Band minimum with Rashba spin–orbit coupling, in a centred rectangular lattice with plane group c2mm

A spin-½ particle in the infinite plane has H = p² + p₁σy − p₂σx + V, where p₁ and p₂ are the components of −i∇ along ∇x and across it (on the side of ∇y), and

V = C₁ + 0.8 C₂
C₁ = cos 2x
C₂ = cos 3x cos y

The coordinates are the phases bᵢ·r of the conventional cell's reciprocal basis, so ∇² = ∂x² + 1.5∂y², with energies in units of ħ²b₁²/2m. Reciprocal vectors G = (h, j) have integer entries with h + j even, and |G|² = h² + 1.5j². Bound its least energy E₁ over all Bloch vectors.

Bounds are rounded outwards (lower ones down, upper ones up), and squared distances are rounded up. Percentages come from the printed numbers.

Term by term V ≥ −(1×1 + 0.8×1) = −1.8, and subdividing the cell proves V ≥ v = −1.46. First bound E₀, the least energy of p² + V, whose eigenfunction is positive and so fully symmetric.

function | t = p² | mean square
f₁ = 1 | 0 | 1
f₂ = cos x cos y | 2.5 | 1/4
f₃ = cos 2x | 4 | 1/2
f₄ = cos 3x cos y | 10.5 | 1/4
f₅ = cos 4x | 16 | 1/2
f₆ = cos 5x cos y | 26.5 | 1/4

C₁f₁ = f₃
C₂f₁ = f₄
Vf₁ = f₃ + 0.8 f₄
C₁f₃ = (1/2) f₁ + (1/2) f₅
C₂f₃ = (1/2) f₂ + (1/2) f₆
Vf₃ = 0.5 f₁ + 0.4 f₂ + 0.5 f₅ + 0.4 f₆

Orthogonal to f₁ and f₃, p² + V ≥ t + v ≥ 2.5 − 1.46 = 1.04. So E = −0.141 is a lower bound if the Schur complement of p² + V − E on f₁ and f₃ is nonnegative. Each other function lowers that by at most the product of its couplings over t + v − E, which leaves [[a, b], [b, c]], with
a = 0.141 − 0.16/9.181 ≥ 0.1235
c = 2.0705 − 0.04/1.181 − 0.125/14.681 − 0.04/25.181 ≥ 2.0265
b = 0.5
As a > 0 and ac ≥ b², E₀ ≥ −0.141. From above, f₁ + u f₃ has energy (u + 2 u²)/(1 + 0.5 u²), and u = −0.24 gives E₀ ≤ −0.121. More functions give −0.1380 ≤ E₀ ≤ −0.1379.

Without V the least energy is min [p² − |p|] = −0.25, so E₁ ≥ −1.710. Multiplying the minimizing spinor plane wave by that eigenfunction gives E₁ ≤ E₀ − 0.25 ≤ −0.387. Completing squares, H = (p₁ + 0.5σy)² + (p₂ − 0.5σx)² − 0.5 + V. A gauge field, even a matrix one, can't bring the kinetic energy below that of the spinor's modulus, so this diamagnetic inequality gives E₁ ≥ E₀ − 0.5 ≥ −0.638. Or give a share s of p² to the spin terms and the rest to V, and add the two parts' least energies. These rows include the best of s = 0.1, 0.2, …, 0.9:

s | spin part ≥ | lattice part ≥ | E₁ ≥
0.4 | −0.625 | −0.223 | −0.848
0.6 | −0.417 | −0.317 | −0.734
0.8 | −0.313 | −0.514 | −0.827

V's symmetries, with the spin turned to match, and time reversal leave 1/4 of the zone, a quadrilateral with corners Γ = (0, 0), (1, 0), (1, 1/6) and (0, 5/6). Keep 82 spinor waves, and use H ≥ p² − |p| − 1.46 on the rest, with |p| ≥ |G| − max |k|, in a Schur complement at energy 1.1, to get a lower matrix. Cut the domain into cells, and let μ be the lower matrix's least eigenvalue at k, which is at most the lowest band there. For any point c, μ − |k − c|² is concave in k, so its least value at the corners bounds the whole cell. With rounded entries, eight triangles give E₁ ≥ −0.455:

corners | μ there | c | squared distance to c | least difference
Γ, (1/4, 1/4), (0, 5/12) | −0.177, −0.401, −0.417 | (0.11, 0.35) | 0.196, 0.035, 0.019 | −0.436
Γ, (1/2, 1/12), (1/2, 1/2) | −0.177, −0.392, −0.343 | (0.41, 0.25) | 0.262, 0.050, 0.102 | −0.445
Γ, (1, 0), (1/2, 1/12) | −0.177, −0.178, −0.392 | (0.5, 0) | 0.250, 0.250, 0.011 | −0.428
(0, 5/12), (1/4, 2/3), (0, 5/6) | −0.417, −0.321, −0.242 | (0.02, 0.49) | 0.009, 0.100, 0.178 | −0.426
(0, 5/12), (1/2, 1/2), (1/4, 2/3) | −0.417, −0.343, −0.321 | (0.18, 0.45) | 0.035, 0.107, 0.076 | −0.452
(1/4, 1/4), (1/2, 1/2), (0, 5/12) | −0.401, −0.343, −0.417 | (0.18, 0.42) | 0.049, 0.112, 0.033 | −0.455
(1/2, 1/12), (1, 0), (1, 1/6) | −0.392, −0.178, −0.242 | (0.61, 0.1) | 0.013, 0.168, 0.159 | −0.405
(1/2, 1/12), (1, 1/6), (1/2, 1/2) | −0.392, −0.242, −0.343 | (0.57, 0.25) | 0.047, 0.196, 0.099 | −0.442

Ritz's value at about (0, 0.404), found by the bisection below, gives E₁ ≤ −0.416954. The slack is the distance to the best upper bound, as a share of E₀ − E₁ ≈ 0.279. Now bisect the worst cell repeatedly, each half keeping its parent's bound if that is better. Here the corner values and distances aren't rounded.

method | E₁ ≥ | slack | time
diamagnetic | −0.638 | 79% | –
sharing, s = 0.6 | −0.734 | 114% | –
two triangles | −0.667 | 90% | 14 ms
eight triangles | −0.451 | 12% | 84 ms
30 triangles | −0.4195 | 0.91% | 0.3 s
120 triangles | −0.416964 | 0.0036% | 1.4 s

So −0.416964 ≤ E₁ ≤ −0.416954. At Γ the band is at least −0.177, so the minimum isn't there. The spin terms gain between 1.11 and 1.12 times what they do without V. At other couplings:

spin–orbit terms times | E₀ − E₁ | without V | a near-best k
0.5 | [0.069, 0.070] | 0.063 | (0.01, 0.20)
1 | [0.278, 0.280] | 0.250 | (0, 0.40)
1.5 | [0.642, 0.643] | 0.563 | (0.28, 0.59)